The one-dimensional soft-Coulomb model of [Li–H]²⁺

Two electrons on a continuous line repel by w(r) = 1/√(r² + 0.5625), in atomic units. Fixed nuclei of charges 3 and 1 at x = −1 and 1 attract each with v(x) = −3/√((x + 1)² + 0.5625) − 1/√((x − 1)² + 0.5625). E is the lowest singlet, and E′ the second singlet. Nuclear repulsion is not included.

Bounds, including those on v, orbital energies and Onsager's cost, are rounded outwards (lower ones down, upper ones up). Tabulated gaps and the percentage recovered come from the printed numbers.

Cutting the line at ±8 with Neumann conditions can only lower E, and v ≥ −0.537 outside. With one or two electrons out there, their repulsion dropped and the rest bounded as below, the energy is at least −3.530 − 0.537 = −4.067 or −2 × 0.537 = −1.074. So a lower bound for |x| < 8 holds on the whole line, up to −4.067.

At the nuclei, v(−1) = −4 − 1/√4.5625 = −4.468 and v(1) = −3/√4.5625 − 4/3 = −2.738. Inside the cuts, orbitals 1 to 5 have energies of at least −3.530, −2.350, −1.649, −1.113, −0.806. Dropping w gives E ≥ −2 × 3.530 = −7.060.

Onsager: w is positive definite, so the two electrons with countercharges 1.4 and 0.4 at −1 and 1 have energy ≥ 0, self-terms included. In place of their repulsion, v becomes −1.6/√((x + 1)² + 0.5625) − 0.6/√((x − 1)² + 0.5625), at a cost of ½(2 + 1.4² + 0.4²)w(0) + 0.56w(2) ≤ 3.009. The new levels inside the cuts give E ≥ −2 × 1.801 − 3.009 = −6.611, recovering 46% of w's effect (about 0.977).

A preliminary trial state gives E ≤ −6.08. Bazley's inequality w ≥ P[P(w + c)⁻¹P]⁻¹P − c holds for any projection P and shift c > 0. If P keeps the orbital products with energy under the cutoff −6.08 + c, all others stay at or above −6.08, and a finite matrix gives the bound. For the orbitals (1,1) alone, ⟨w⟩ ≈ 1.007 would become 1/0.6022 − 0.7 ≈ 0.961 at c = 0.7. The cutoff −5.38 keeps (1,1) and (1,2), where 1/(w + 0.7) ≈ [[0.602, −0.029], [−0.029, 0.680]]. From unrounded entries and orbital energies, H becomes [[−6.095, 0.070], [0.070, −5.106]], which gives −6.100. The best trial state's main configurations in the first eight orbitals have these uncertified weights.
orbitals | energy | in that matrix's lowest state | in the best trial state
(1,1) | −2 × 3.530 = −7.060 | 0.9951 | 0.9809
(1,3) | −3.530 − 1.649 = −5.179 | left out | 0.0076
(1,2) | −3.530 − 2.350 = −5.880 | 0.0049 | 0.0053
(2,2) | −2 × 2.350 = −4.700 | left out | 0.0038
(1,4) | −3.530 − 1.113 = −4.643 | left out | 0.0006
(2,3) | −2.350 − 1.649 = −3.999 | left out | 0.0004
(1,5) | −3.530 − 0.806 = −4.336 | left out | 0.0002
all others | – | under 0.0005 | 0.0012

Rayleigh–Ritz with walls at ±8 gives upper bounds, and gaps are relative to w's effect, 0.977.
c | cutoff | Neumann states | lower | upper | gap | time
0.7 | −5.38 | 2 | −6.100 | −6.055 | 4.6% | 40 ms
1.5 | −4.58 | 5 | −6.088 | −6.077 | 1.1% | 40 ms
3 | −3.08 | 15 | −6.0844 | −6.0811 | 0.34% | 40 ms
5 | −1.08 | 47 | −6.08359 | −6.08268 | 0.093% | 50 ms
10 | 3.92 | 158 | −6.08334 | −6.08322 | 0.012% | 90 ms
30 | 23.92 | 580 | −6.0833101 | −6.0833077 | 0.00025% | 0.52 s
So −6.0833101 ≤ E ≤ −6.0833077. Even without w, the enclosures of the orbital energies would leave a gap of 8.2×10⁻⁷. The trial state has ⟨w⟩ ≈ 0.938 and largest natural occupations 1.989, 0.010, 0.001, under 0.001, with 1.75 and 0.25 electrons nearest to x = −1 and 1.

The same method encloses the other state.
state | bound without w (inside the cuts) | main orbitals and weight | lower | upper | minus E
second singlet | −5.880 | (1,2), 90% | −5.1175352 | −5.1175331 | [0.9657725, 0.9657770]

Moving the two nuclei gives:
distance | nuclear repulsion | that plus E | E′ − E
1 | 3w(1) = 2.4000 | [−4.36881, −4.36880] | [1.32697, 1.32700]
1.5 | 3w(1.5) = 1.7889 | [−4.60261, −4.60260] | [1.12660, 1.12662]
2 | 3w(2) = 1.40449377 | [−4.6788164, −4.6788139] | [0.9657725, 0.9657770]
2.5 | 3w(2.5) = 1.1494 | [−4.71333, −4.71331] | [0.87297, 0.87300]
3.5 | 3w(3.5) = 0.8381 | [−4.76809, −4.76808] | [0.85412, 0.85415]
The total falls at each step outwards.